The one-dimensional soft-Coulomb model of [He–H–He]⁺

Four electrons on a continuous line repel by w(r) = 1/√(r² + 1), in atomic units. Fixed nuclei of charges 2, 1 and 2 at x = −2.25, −0.75 and 2.25 attract each with v(x) = −2/√((x + 2.25)² + 1) − 1/√((x + 0.75)² + 1) − 2/√((x − 2.25)² + 1). E is the lowest singlet, and E′ the lowest triplet. Nuclear repulsion is not included.

Bounds, including those on v and orbital energies, are rounded outwards (lower ones down, upper ones up). Gaps come from the printed numbers.

Cutting the line at ±12 with Neumann conditions can only lower E, and v ≥ −0.433 outside. With one, two, three or four electrons out there, their repulsion dropped and the rest bounded as below, the energy is at least −6.266 − 0.433 = −6.699, −4.691 − 2 × 0.433 = −5.557, −2.635 − 3 × 0.433 = −3.934 or −4 × 0.433 = −1.732. So a lower bound for |x| < 12 holds on the whole line, up to −6.699.

At the nuclei, v(−2.25) = −2 − 1/√3.25 − 2/√21.25 = −2.989, v(−0.75) = −2/√3.25 − 1 − 2/√10 = −2.742 and v(2.25) = −2/√21.25 − 1/√10 − 2 = −2.750. Inside the cuts, orbitals 1 to 5 have energies of at least −2.635, −2.312, −1.925, −1.463, −1.127. Dropping w gives E ≥ −2 × 2.635 − 2 × 2.312 = −9.894.

A preliminary trial state gives E ≤ −7.28. Bazley's inequality w ≥ P[P(w + c)⁻¹P]⁻¹P − c holds for any projection P and shift c > 0. If P keeps the orbital products with energy under the cutoff −7.28 + 6c, all others stay at or above −7.28, and a finite matrix gives the bound. Projected singly, the pairs in the orbitals (1,1,2,2), even or odd under exchange, would trade means for harmonic means:
pair | number | ⟨w⟩ | 1/⟨1/(w + 0.02)⟩ − 0.02
(1,1) even | 1 | 0.710 | 0.622
(1,2) odd | 3 | 0.381 − 0.058 ≈ 0.323 | 0.287
(1,2) even | 1 | 0.381 + 0.058 ≈ 0.439 | 0.341
(2,2) even | 1 | 0.642 | 0.493
First order is about −9.894 + 0.710 + 3 × 0.323 + 0.439 + 0.642 ≈ −7.134. The cutoff −7.16 keeps 78 singlets and gives −7.302. The best trial state's main configurations in the first eight orbitals have these uncertified weights.
orbitals | energy | in that matrix's lowest state | in the best trial state
(1,1,2,2) | −2 × 2.635 − 2 × 2.312 = −9.894 | 0.8427 | 0.8394
(1,2,2,3) | −2.635 − 2 × 2.312 − 1.925 = −9.184 | 0.0544 | 0.0525
(1,1,2,4) | −2 × 2.635 − 2.312 − 1.463 = −9.045 | 0.0436 | 0.0441
(1,1,2,3) | −2 × 2.635 − 2.312 − 1.925 = −9.507 | 0.0347 | 0.0335
(1,2,2,4) | −2.635 − 2 × 2.312 − 1.463 = −8.722 | 0.0051 | 0.0057
(1,2,2,5) | −2.635 − 2 × 2.312 − 1.127 = −8.386 | 0.0041 | 0.0047
(1,1,2,5) | −2 × 2.635 − 2.312 − 1.127 = −8.709 | 0.0038 | 0.0040
all others | – | 0.0116 | 0.0161

Rayleigh–Ritz with walls at ±12 gives upper bounds, and gaps are relative to w's effect, 2.61.
c | cutoff | Neumann states | lower | upper | gap | time
0.02 | −7.16 | 78 | −7.302 | −7.280 | 0.84% | 90 ms
0.15 | −6.38 | 195 | −7.2915 | −7.2828 | 0.33% | 0.13 s
0.3 | −5.48 | 499 | −7.2874 | −7.2836 | 0.15% | 0.29 s
0.5 | −4.28 | 1337 | −7.2856 | −7.2840 | 0.061% | 1.2 s
So −7.2856 ≤ E ≤ −7.2840. Removing electrons in turn (the least spin is lowest, by Lieb–Mattis) leaves [He–H–He]²⁺ in [−6.26432, −6.26345], costing 1.01968 to 1.02215, then [He–H–He]³⁺ in [−4.69095, −4.69094], costing 1.57250 to 1.57338, then [He–H–He]⁴⁺ in [−2.63456, −2.63455], costing 2.05638 to 2.05640.

The same method encloses the other state.
state | bound without w (inside the cuts) | main orbitals and weight | lower | upper | minus E
lowest triplet | −9.507 | (1,1,2,3), 79% | −6.9372 | −6.9334 | [0.3468, 0.3522]

Moving the three nuclei gives:
spacings | nuclear repulsion | that plus E | E′ − E
0.5, 2 | 2w(0.5) + 2w(2) + 4w(2.5) = 4.1688 | [−4.2105, −4.2055] | [0.4217, 0.4318]
1, 2.5 | 2w(1) + 2w(2.5) + 4w(3.5) = 3.2559 | [−4.5407, −4.5365] | [0.3949, 0.4037]
1.5, 3 | 2w(1.5) + 2w(3) + 4w(4.5) = 2.60958 | [−4.6761, −4.6744] | [0.3468, 0.3522]
2, 3.5 | 2w(2) + 2w(3.5) + 4w(5.5) = 2.1594 | [−4.7003, −4.6966] | [0.2957, 0.3052]
3, 4.5 | 2w(3) + 2w(4.5) + 4w(7.5) = 1.5950 | [−4.6361, −4.6295] | [0.2126, 0.2265]
So along this path the total has a local minimum between (1.5, 3) and (3, 4.5).